Weighted clusters for the spin-1/2 ring-exchange model on a partly bond-decorated square-octagon lattice, J = (1, 0.2), K = 1

Spins 1/2 sit on the infinite square-octagon lattice with an extra site on each bond of one kind. Its 2D cell has six sites (A1 to A4, B1, B2), and B2(−1,0) is B2 shifted by (−1,0) cells. Each cell's eight bonds form two symmetry classes:
class 1, J₁ = 1: A1–A2, A1–A3, A2–A4, A3–A4 (original bonds, making squares)
class 2, J₂ = 0.2: A1–B1, A2–B2, A3–B2(−1,0), A4–B1(0,1) (making three-site paths)
H = Σ J Sᵢ·Sⱼ + K Σ R counts each bond once, with K = 1 and ħ = 1. Each cell has a term R on the ring A1–A2–A4–A3. It is the cyclic permutation of the four spins plus its inverse. Bound the ground-state energy per site, e.

Bounds are rounded outwards (lower ones down, upper ones up). Gaps and percentages come from the printed numbers.

Let c₁, c₂ be the means of ⟨S·S⟩ over each class and r that of ⟨R⟩ over the rings. Then e = (2/3)c₁ + (2/15)c₂ + (1/6)r. One bond has S·S = −3/4, 1/4 at total spin 0, 1, with levels −0.75, 0.25 in class 1; −0.15, 0.05 in class 2. R lies between −2 and 2. Term by term, e ≥ −(2/3) × 0.75 − (2/3) × 0.15 − (1/6) × 2 > −0.9334.

Any state bounds e from above. These repeat a unit along the given cell vectors, perhaps with commuting or disjoint gates on top, so that interval arithmetic can evaluate them on the infinite lattice.
optimized unit | repeated by | e ≤
six unentangled spins | (1,0) (0,1) | −0.2 + 10⁻⁶
one 12-site cluster | (1,0) (0,2) | −0.5212
one 12-site cluster joined by three 4-site gates | (1,0) (0,2) | −0.5223

For Anderson's cluster bound, spread one cell's total couplings, 4 for c₁, 0.8 for c₂ and 1 for r, over the matching terms in a cluster, to make an operator W. Averaged over its symmetry copies, ⟨W⟩ = 6e in the ground state, so e ≥ λ/6 for its lowest eigenvalue λ. The weights can be tuned, and other terms added with weights that cancel over equivalent places, since neither changes that average. These are six of 40 clusters tried with tuned weights, each the best trade-off of bound and simplicity in its size range, except IV, picked as a weaker contrast:
I, A1 with its three neighbours and three further sites: A1, B1, A2, A3, A4, B2, B2(−1,0)
II, a class-1 square with its four neighbours: A1, A2, A4, A3, B1, B2, B1(0,1), B2(−1,0)
III, A1 with its three neighbours and six further sites: A1, B1, A2, A3, A4, A4(0,−1), B1(0,1), A1(0,1), B2, B2(−1,0)
IV, B1 with its two neighbours and eight further sites: B1, A1, A4(0,−1), A2, A3, A2(0,−1), A3(0,−1), A4, A1(0,−1), B1(0,1), B1(0,−1)
V, a class-1 square with its four neighbours and four further sites: A1, A2, A4, A3, B1, B2, B1(0,1), B2(−1,0), A1(0,1), A2(−1,0), A3(1,0), A4(0,−1)
VI, B1 with its two neighbours and twelve further sites: B1, A1, A4(0,−1), A2, A3, A2(0,−1), A3(0,−1), A4, A1(0,−1), B1(0,1), B1(0,−1), B2, B2(−1,0), B2(0,−1), B2(−1,−1)

The table has certified lower bounds on e, with the number of free weights in brackets. The gap is from a row's best bound to the best trial state's energy, relative to 0.5640, that state's depth below the infinite-temperature energy 1/24.
cluster | sites | bonds by class | equal weights | tuned weights | added pair terms | added four-site terms | gap | seconds
I | 7 | 4+3 | −0.5307 | −0.5298 (2) | −0.5287 (6) | −0.5279 (27) | 0.99% | <0.1
II | 8 | 4+4 | −0.5268 | none free | none free | none free | 0.80% | <0.1
III | 10 | 4+6 | −0.5461 | −0.5268 (2) | −0.5268 (6) | −0.5268 (34) | 0.80% | 0.4
IV | 11 | 8+4 | −0.5296 | −0.5287 (2) | −0.5270 (5) | −0.5270 (15) | 0.83% | 0.3
V | 12 | 4+8 | −0.5526 | −0.5268 (1) | none free | none free | 0.80% | 0.4
VI | 15 | 8+8 | −0.5263 | −0.5259 (3) | −0.5252 (11) | not run | 0.51% | 10
On VI, tuned weights close 10% of the gap from −0.5263 and added pair terms 18%.

Number the sites of II from 1 to 8. Equal weights put 1 for c₁ on 1–2, 1–4, 2–3, 3–4; 0.2 for c₂ on 1–5, 2–6, 3–7, 4–8; 1 for r on 1–2–3–4. For total Sᶻ = 0, 1, 2, 3, 4, W's lowest levels are −3.1607, −3.1607, −3.0553, −2.9017, 3.2000. Interval Cholesky factorization proves W ≥ −3.1607, so e ≥ −0.5268.

The best lower bound is the table's entry for VI with added pair terms, whose certificate isn't printed. So −0.5252 ≤ e ≤ −0.5223, which is 0.3223 to 0.3252 below the unentangled state's −0.2. Diagonalizing 18 sites with periods (1,1) (1,−2) gives an uncertified −0.5255, which the lower bound rules out for the infinite lattice.
uncertified mean | optimum of cluster VI | best trial state | difference × coefficient in e
c₁ | −0.2503 | −0.2501 | 0.0001
c₂ | −0.2023 | −0.1812 | 0.0028
r | −1.9879 | −1.9889 | −0.0002
The last column adds up to 0.0027, which differs from cluster VI's gap of 0.0029 owing to rounding.

Reusing cluster II, without added terms, at other values of K gives these bounds, beside its uncertified means:
K | e ≥ | c₁ | c₂ | r
0.25 | −0.3013 | −0.34 | −0.41 | −0.46
0.5 | −0.3629 | −0.25 | −0.26 | −1.91
0.75 | −0.4442 | −0.25 | −0.23 | −1.97
1.25 | −0.6098 | −0.25 | −0.21 | −1.99
1.5 | −0.6928 | −0.25 | −0.20 | −2.00
2 | −0.8592 | −0.25 | −0.20 | −2.00
Used as a trial state at another K, the original ground state has energy e + ((1/6)r)(K − 1), which can't be below that row's bound. Since e ≤ −0.5223, K = 0.5 gives r ≤ (−0.3629 + 0.5223)/(−1/12) ≤ −1.912.